Dicke model of 4 qubits

N = 4 qubits with Pauli matrices X, Y, Z couple to an untruncated mode through q = a + a† and y = ΣXᵢ/√N. In units of a's quantum,
H = a†a + 0.5ΣZᵢ + 0.5qy.
Enclose the ground energy E over all spin sectors, and ⟨q²⟩.

Bounds and percentage ranges are rounded outwards (lower ends down, upper ends up), and product states' energies are rounded up. Gaps and percentage errors come from the printed numbers.

With |A|² = A†A, a†a = |a − a†|²/4 + q²/4 − 1/2, so the commuting coordinates x = (q, y) have the potential xᵀKx/4, with K = [1, 1; 1, 0]. The qubits' splitting is Δ = 1. If their total spin were an oscillator (Holstein–Primakoff), the squared frequencies would be the eigenvalues of diag(1, 1)(K + diag(0, 1)), so z² − 2z = 0 and z ≈ 0, 2.00. The unrounded roots estimate E as (Σ√z − 2)/2 − 2 ≈ −2.293. A product state with ⟨X⟩ = 0, and each mode in its best Gaussian state, gives E ≤ −2.000. Ritz's method on 405 permutation-symmetric states about it gives E ≤ −2.173, a gain of C ≈ 0.173.

From below, subtract |A|²/4 for one operator A on each mode and each qubit, as if the ground state were a Gaussian in x.
For a: A = (a − a†) + 0.84q + 0.61y. Its commutator leaves (0.84 − 1)/2 = −0.08.
For a qubit: A = −icY + 1.1(X − y/√4) + (0.52q + 0.9y)/√4. Its own X has the weight 1.1 + (0.9 − 1.1)/4 = 1.05, so c = 1/1.05 ≈ 0.95238 makes the commutator supply 0.5Z. In the sum over the group, Σ(X − y/√N)² = N − y² and its cross terms cancel, so the group costs 4(c² + 1.1²)/4 ≤ 2.118.
Let W's rows be the linear forms in x that end each A. What is left of K is
K + diag(0, 1.1²) − WᵀW = [0.024, 0.0196; 0.0196, 0.0279].
That is positive semidefinite, with the nonzero pivots 0.024, 0.012, so E ≥ −0.08 − 2.118 = −2.198.

With more digits, and with parts of W left out:
restriction | lower bound | gap/C | time
no x in the mode's A (adiabatic) | −2.501 | 1.9 | 40 ms
W diagonal | −2.692 | 3.0 | 10 ms
no q in the qubits' A | −2.313 | 0.81 | 10 ms
no y in the mode's A | −2.327 | 0.89 | 10 ms
no restriction | −2.185 | 0.069 | 10 ms
The oscillator estimate is too low by 62% to 70% of C.

Re-optimized squares give H + 0.05q² ≥ −2.099 and H − 0.05q² ≥ −2.315. Subtracting E ≤ −2.173 and dividing shows 1.48 ≤ ⟨q²⟩ ≤ 2.84 in the ground state, where a's vacuum has 1.

With one thing changed, and C taken afresh in each row:
change | product state's ⟨X⟩ | its energy | oscillator estimate | E | gap/C
mode–qubit couplings × 0.25 | 0 | −2.0000000 | −2.0079703 | [−2.0079459, −2.0079373] | 0.0011
× 0.5 | 0 | −2.00000 | −2.03407 | [−2.03358, −2.03339] | 0.0057
× 0.75 | 0 | −2.0000 | −2.0886 | [−2.0843, −2.0826] | 0.021
× 1.5 | 0.896 | −2.694 | unstable | [−2.887, −2.758] | 2.0
× 2 | 0.968 | −4.249 | unstable | [−4.386, −4.264] | 8.1
each N × 4 | 0 | −8.000 | −8.293 | [−8.221, −8.208] | 0.063
each N × 20 | 0 | −40.000 | −40.293 | [−40.250, −40.238] | 0.050